Bottom of the lowest band, from local energies, in a one-dimensional lattice with a centre of inversion

A particle in the infinite continuum has H = −∇² + V, where

V = −1.5 C₁ − 0.8 C₂ + 0.5 C₃
C₁ = cos 3x
C₂ = cos 4x
C₃ = cos 6x

Here x is the position times the lattice's wave number b, and energies are in units of ħ²b²/2m. Bound the least energy E₀, which is measured from V's mean.

Bounds and percentage ranges are rounded outwards (lower limits down, upper ones up). Percentages come from the printed numbers.

Term by term V ≥ −(1.5×1 + 0.8×1 + 0.5×1) = −2.8, and subdividing the cell proves V ≥ v = −1.81. To improve on E₀ ≥ −1.81, write H = (∇ + ∇S)†·(∇ + ∇S) + ε, with S real and periodic. Here ε = V + ∇²S − |∇S|² is the local energy of exp(−S). The first term is nonnegative and annihilates exp(−S), so min ε ≤ E₀ ≤ max ε (Barta).

Build S from C₁, C₂ and C₃. Each symmetrized wave C below has −∇²C = tC, so its coefficient in ∇Cᵢ·∇Cⱼ is that in CᵢCⱼ times (tᵢ + tⱼ − t)/2.

wave | t | size at most
C₁ | 9 | 1
C₂ | 16 | 1
C₃ | 36 | 1
C₄ = cos x | 1 | 1
C₅ = cos 2x | 4 | 1
C₆ = cos 7x | 49 | 1
C₇ = cos 8x | 64 | 1
C₈ = cos 9x | 81 | 1
C₉ = cos 10x | 100 | 1
C₁₀ = cos 12x | 144 | 1

C₁² = 1/2 + (1/2) C₃, so |∇C₁|² = 9/2 − (9/2) C₃
C₁C₂ = (1/2) C₄ + (1/2) C₆, so ∇C₁·∇C₂ = 6 C₄ − 6 C₆
C₁C₃ = (1/2) C₁ + (1/2) C₈, so ∇C₁·∇C₃ = 9 C₁ − 9 C₈
C₂² = 1/2 + (1/2) C₇, so |∇C₂|² = 8 − 8 C₇
C₂C₃ = (1/2) C₅ + (1/2) C₉, so ∇C₂·∇C₃ = 12 C₅ − 12 C₉
C₃² = 1/2 + (1/2) C₁₀, so |∇C₃|² = 18 − 18 C₁₀

For S = s₁C₁ + s₂C₂ + s₃C₃, ε has mean −4.5 s₁² − 8 s₂² − 18 s₃², and its terms include C₁ times −1.5 − 9 s₁ − 18 s₁s₃, C₂ times −0.8 − 16 s₂ and C₃ times 0.5 − 36 s₃ + 4.5 s₁².

The coefficients −1/6, −0.05 and 1/72 would make ∇²S cancel V. Tuned for a term-by-term estimate, S = −0.16 C₁ − 0.05 C₂ + 0.017 C₃ gives
ε = −0.140402 − 0.01104 C₁ + 0.0032 C₃ − 0.096 C₄ + 0.0204 C₅ + 0.096 C₆ + 0.02 C₇ − 0.04896 C₈ − 0.0204 C₉ + 0.005202 C₁₀.
The waves add up to at most 0.3213 in size, so E₀ ≥ −0.462.

Tuned for the true minimum, S = −0.15 C₁ − 0.049 C₂ + 0.017 C₃ gives
ε = −0.12566 − 0.1041 C₁ − 0.016 C₂ − 0.01075 C₃ − 0.0882 C₄ + 0.019992 C₅ + 0.0882 C₆ + 0.019208 C₇ − 0.0459 C₈ − 0.019992 C₉ + 0.005202 C₁₀.
At x = 0, ε ≈ −0.278, and subdivision proves −0.284 ≤ ε ≤ 0.06 everywhere.

Since min ε is concave in S, it can be maximized numerically, and then proved by subdivision. The listed waves join S in order of their terms' sizes in the last ε above. The shortfall is measured from the upper end of −0.1467 ≤ E₀ ≤ −0.1466, which Ritz's method and a Schur complement give in 54 fully symmetric functions (the ground state is positive, so it has that symmetry).

waves in S | rounded coefficients of C₁, C₂, C₃ | E₀ ≥ | relative shortfall | time
C₁, C₂ and C₃ | −0.15, −0.049, 0.017 | −0.271 | 85% | 8 ms
+ C₄, C₆ | −0.16, −0.044, 0.016 | −0.204 | 39% | 9 ms
+ C₅, C₈, C₉ | −0.16, −0.046, 0.017 | −0.173 | 18% | 16 ms
+ C₇, C₁₀ | −0.16, −0.046, 0.017 | −0.164 | 12% | 11 ms

Add one wave to C₁, C₂ and C₃ and optimize again, for six of the seven others. C₄ with a rounded coefficient of −0.12 gives E₀ ≥ −0.225 (removing 37% of the shortfall), C₆ with 0.00065 gives −0.262 (7.2%) and C₈ with −0.00023 gives −0.266 (4.0%). C₅, C₇ and C₉ each remove little or nothing.

Second-order perturbation theory gives −1.5²×(1/2)/9 − 0.8²×(1/2)/16 − 0.5²×(1/2)/36 ≈ −0.1485, which is provably too low, by 1.2% to 1.3% of |E₀|.